Ten impenetrable particles of unequal masses

Point particles of masses 2, 3, 2, 2, 2, 2, 3, 3, 3 and 3 keep that order in a hard box of length 1. H = −Σ(1/mᵢ)∂ᵢ², and ψ vanishes at every contact, so this is a billiard in a 10-simplex. Bound its ground energy E, in units of π².

Bounds are rounded outwards (lower ones down, upper ones up). Percentages come from the printed bounds.

Equal masses m are free fermions with E = 385/m, and adding mass lowers E, so 385/3 ≤ E ≤ 385/2.

Let s₀, …, s₁₀ be the gaps. Their product φ is positive, and its local energy Hφ/φ, whose minimum is a lower bound (Barta), is 1/(s₀s₁) + 2/(3s₁s₂) + 1/(s₂s₃) + 1/(s₃s₄) + 1/(s₄s₅) + 1/(s₅s₆) + 2/(3s₆s₇) + 2/(3s₇s₈) + 2/(3s₈s₉) + 2/(3s₉s₁₀). Apply AM–GM with the weights (8, 4, 6, 6, 6, 6, 5, 5, 5, 7)/58. The resulting monomial is least at s = (8, 12, 10, 12, 12, 12, 11, 10, 10, 12, 7)/116, so π²E ≥ 8×58³/(7⁷·8⁸·10³⁰·11¹¹·12⁸⁸·15¹⁵·16⁸·21⁷)^(1/58), or E ≥ 97.85.

Dropping the kinetic energy of every (k + 1)-th particle turns it into a wall that may stand anywhere. A block between walls costs e/length², and by Hölder the blocks together cost at least (Σ∛e)³. Unequal blocks are triangles and tetrahedra, certified by finite elements. Their e and all cube roots are rounded down.

k | frozen particles | blocks' masses and e | cost
1 | 1, 3, 5, 7, 9 | (3) 1/3; (2) 1/2; (2) 1/2; (3) 1/3; (3) 1/3 | (0.693 + 0.793 + 0.793 + 0.693 + 0.693)³ ≥ 49.22
1 | 2, 4, 6, 8, 10 | (2) 1/2; (2) 1/2; (2) 1/2; (3) 1/3; (3) 1/3 | (0.793 + 0.793 + 0.793 + 0.693 + 0.693)³ ≥ 53.36
2 | 1, 4, 7, 10 | (3, 2) 2.062; (2, 2) 5/2; (3, 3) 5/3 | (1.272 + 1.357 + 1.185)³ ≥ 55.48
2 | 2, 5, 8 | (2) 1/2; (2, 2) 5/2; (2, 3) 2.062; (3, 3) 5/3 | (0.793 + 1.357 + 1.272 + 1.185)³ ≥ 97.78
2 | 3, 6, 9 | (2, 3) 2.062; (2, 2) 5/2; (3, 3) 5/3; (3) 1/3 | (1.272 + 1.357 + 1.185 + 0.693)³ ≥ 91.55
3 | 1, 5, 9 | (3, 2, 2) 6.125; (2, 3, 3) 5.427; (3) 1/3 | (1.829 + 1.757 + 0.693)³ ≥ 78.34
3 | 2, 6, 10 | (2) 1/2; (2, 2, 2) 7; (3, 3, 3) 14/3 | (0.793 + 1.912 + 1.671)³ ≥ 83.79
3 | 3, 7 | (2, 3) 2.062; (2, 2, 2) 7; (3, 3, 3) 14/3 | (1.272 + 1.912 + 1.671)³ ≥ 114.4
3 | 4, 8 | (2, 3, 2) 6.265; (2, 2, 3) 6.125; (3, 3) 5/3 | (1.843 + 1.829 + 1.185)³ ≥ 114.5

Each particle moves in k of its k + 1 rows, so E ≥ 49.22 + 53.36 ≥ 102.5, E ≥ (55.48 + 97.78 + 91.55)/2 ≥ 122.4 and E ≥ (78.34 + 83.79 + 114.4 + 114.5)/3 ≥ 130.3. From above, try Πsᵃ, with a power a for each gap.

gap | adjacent Σ1/m | a | Σ(1/m)/(2a − 1) | mean s
s₀ | 1/2 | 5/4 | 1/3 | 3.5/44.5 = 0.079
s₁ | 1/2 + 1/3 = 5/6 | 3/2 | 5/12 | 4/44.5 = 0.090
s₂ | 1/3 + 1/2 = 5/6 | 3/2 | 5/12 | 4/44.5 = 0.090
s₃ | 1/2 + 1/2 = 1 | 7/4 | 2/5 | 4.5/44.5 = 0.101
s₄ | 1/2 + 1/2 = 1 | 7/4 | 2/5 | 4.5/44.5 = 0.101
s₅ | 1/2 + 1/2 = 1 | 7/4 | 2/5 | 4.5/44.5 = 0.101
s₆ | 1/2 + 1/3 = 5/6 | 3/2 | 5/12 | 4/44.5 = 0.090
s₇ | 1/3 + 1/3 = 2/3 | 3/2 | 1/3 | 4/44.5 = 0.090
s₈ | 1/3 + 1/3 = 2/3 | 3/2 | 1/3 | 4/44.5 = 0.090
s₉ | 1/3 + 1/3 = 2/3 | 3/2 | 1/3 | 4/44.5 = 0.090
s₁₀ | 1/3 | 5/4 | 2/9 | 3.5/44.5 = 0.079

With Σ(2a + 1) = 44.5 and the fourth column's sum, Dirichlet's integral gives π²E ≤ 43.5×42.5×(721/180)/4. A polynomial factor improves on it:

degree | terms | E ≤ | excess over 130.3 | time
0 | 1 | 187.6 | 44% | 5 ms
1 | 11 | 186.1 | 43% | 5 ms
2 | 66 | 173.5 | 33% | 10 ms
3 | 286 | 170.0 | 30% | 0.2 s

So 130.3 ≤ E ≤ 170.0, where the lower bound is that of k = 3. The last trial state has the mean gaps (0.079, 0.094, 0.095, 0.102, 0.102, 0.102, 0.094, 0.088, 0.087, 0.087, 0.070).